A wire network of eight cells at flux 1/4 per square

· · 1 1 ·
· 1 1 1 ·
2 3 1 4 ·
5 6 6 7 8

Equal digits mark the unit squares of one cell, and thin wires follow the cells' outlines. With f = 1/4 flux quanta per square, bound the lowest eigenvalue λ of (−i d/ds − a)², where a is the vector potential along a wire and junctions are Kirchhoff. In a superconductor, λ sets the Little–Parks shift of Tc.

Bounds are rounded outwards (lower ones down, upper ones up). Percentages come from the printed bounds.

From the picture's lower left corner, the junctions are at A(1, 2), B(4, 2), C(0, 1), D(1, 1), E(2, 1), F(3, 1), G(4, 1), H(1, 0), I(3, 0), J(4, 0). A ring of length P whose flux is δ from an integer costs at least (2πδ/P)². Share out each wire's kinetic energy among rings:

cells enclosed | wires | P | flux | level | share | share×level ≥
1 | AB AE BF EF | 12 | 3/2 | π²/144 | 3/4 | 0.0514
6 | DE DH EF FI HI | 6 | 1/2 | π²/36 | 1/4 | 0.0685
2, 3 | AC AE CD DE | 6 | 1/2 | π²/36 | 1/4 | 0.0685
2, 5 | AC AD CH DH | 6 | 1/2 | π²/36 | 1/4 | 0.0685
4, 7 | BF BG FI GJ IJ | 6 | 1/2 | π²/36 | 1/4 | 0.0685
7, 8 | FG FI GJ′ IJ | 6 | 1/2 | π²/36 | 1/4 | 0.0685
1, 3, 4, 6 | AB AD BG DH FG FI HI | 14 | 5/2 | π²/196 | 1/4 | 0.0125

No wire's shares may exceed 1 in all, and each wire collects share×level from every ring through it. The phase θ is for later.

wire | cells beside it | ℓ | θ = 2πf∫x dy | share used | cost per probability
AB | 1 | 7 | −5π/2 | 1 | 0.0514 + 0.0125 = 0.0639
AC | 2 | 2 | 0 | 1/2 | 0.0685 + 0.0685 = 0.1370
AD | 2, 3 | 1 | −π/2 | 1/2 | 0.0685 + 0.0125 = 0.0810
AE | 1, 3 | 2 | −π | 1 | 0.0514 + 0.0685 = 0.1199
BF | 1, 4 | 2 | −3π/2 | 1 | 0.0514 + 0.0685 = 0.1199
BG | 4 | 1 | −2π | 1/2 | 0.0685 + 0.0125 = 0.0810
CD | 2, 5 | 1 | 0 | 1/4 | 0.0685
CH | 5 | 2 | 0 | 1/4 | 0.0685
DE | 3, 6 | 1 | 0 | 1/2 | 0.0685 + 0.0685 = 0.1370
DH | 5, 6 | 1 | −π/2 | 3/4 | 0.0685 + 0.0685 + 0.0125 = 0.1495
EF | 1, 6 | 1 | 0 | 1 | 0.0514 + 0.0685 = 0.1199
FG | 4, 7 | 1 | 0 | 1/2 | 0.0685 + 0.0125 = 0.0810
FI | 6, 7 | 1 | −3π/2 | 1 | 0.0685 + 0.0685 + 0.0685 + 0.0125 = 0.2180
GJ | 7, 8 | 1 | −2π | 1/4 | 0.0685
GJ′ | 8 | 3 | −5π/2 | 1/4 | 0.0685
HI | 6 | 2 | 0 | 1/2 | 0.0685 + 0.0125 = 0.0810
IJ | 7 | 1 | 0 | 1/2 | 0.0685 + 0.0685 = 0.1370

The cheapest wire bounds the whole, so λ ≥ 0.0639, set by AB. From above, London's trial state has constant modulus. If its phase winds (2, 0, 0, 0, 0, 1, 0, 0) times around the cells, its loop currents 2πj obey Kirchhoff's equations, with lengths as resistances and winding − flux as the source:

12j₁ − 2j₃ − 2j₄ − j₆ = 2 − 3/2
4j₂ − j₃ − j₅ = −1/4
−2j₁ − j₂ + 4j₃ − j₆ = −1/4
−2j₁ + 4j₄ − j₇ = −1/4
−j₂ + 4j₅ − j₆ = −1/4
−j₁ − j₃ − j₅ + 6j₆ − j₇ = 1 − 1/2
−j₄ − j₆ + 4j₇ − j₈ = −1/4
−j₇ + 4j₈ = −1/4

Thus j ≈ (0.02308, −0.09679, −0.06282, −0.07340, −0.07436, 0.04936, −0.08974, −0.08494), and Σj×(right side) ≈ 0.1567. Times 4π², over the total length 30, this gives λ ≤ 0.2063. The windings (1, 0, 0, 0, 0, 1, 0, 0) give the next-lowest value, 0.2873.

Solving on each wire gives an exact count. The levels below k² number Σ⌊kℓ/π⌋ plus the negative pivots of the Hermitian matrix with diagonal Σ cot kℓ and off-diagonals −Σexp(iθ)/sin kℓ.

Here every kℓ is below π, so only the pivots count.

k | pivots, A to J | count
0.3428 | 4.16, 2.41, 4.52, 6.23, 4.57, 7.12, 2.38, 2.69, 4.35, 0.0038 | 0
0.3429 | 4.15, 2.40, 4.51, 6.22, 4.56, 7.11, 2.36, 2.68, 4.34, −0.050 | 1

The count gives 0.117511 ≤ λ ≤ 0.117581. The rings reach 54% of that upper bound, and London's exceeds it by 75%.

The three methods at this and other fields:

flux f | rings' bound, best shares | λ | London's bound | windings
1/12 | 0.0289 | 0.0493 to 0.0494 | 0.0507 | (1, 0, 0, 0, 0, 0, 0, 0)
1/6 | 0.0503 | 0.0911 to 0.0912 | 0.143 | (1, 0, 0, 0, 0, 1, 0, 0)
1/4 | 0.0649 | 0.117511 to 0.117581 | 0.207 | (2, 0, 0, 0, 0, 1, 0, 0)
1/3 | 0.0288 | 0.124 to 0.125 | 0.350 | (2, 1, 0, 0, 0, 1, 0, 0)
5/12 | 0.0494 | 0.129 to 0.130 | 0.346 | (3, 1, 0, 0, 0, 1, 1, 0)
1/2 | 0.0629 | 0.129 to 0.130 | 0.399 | (3, 0, 1, 0, 1, 1, 1, 0)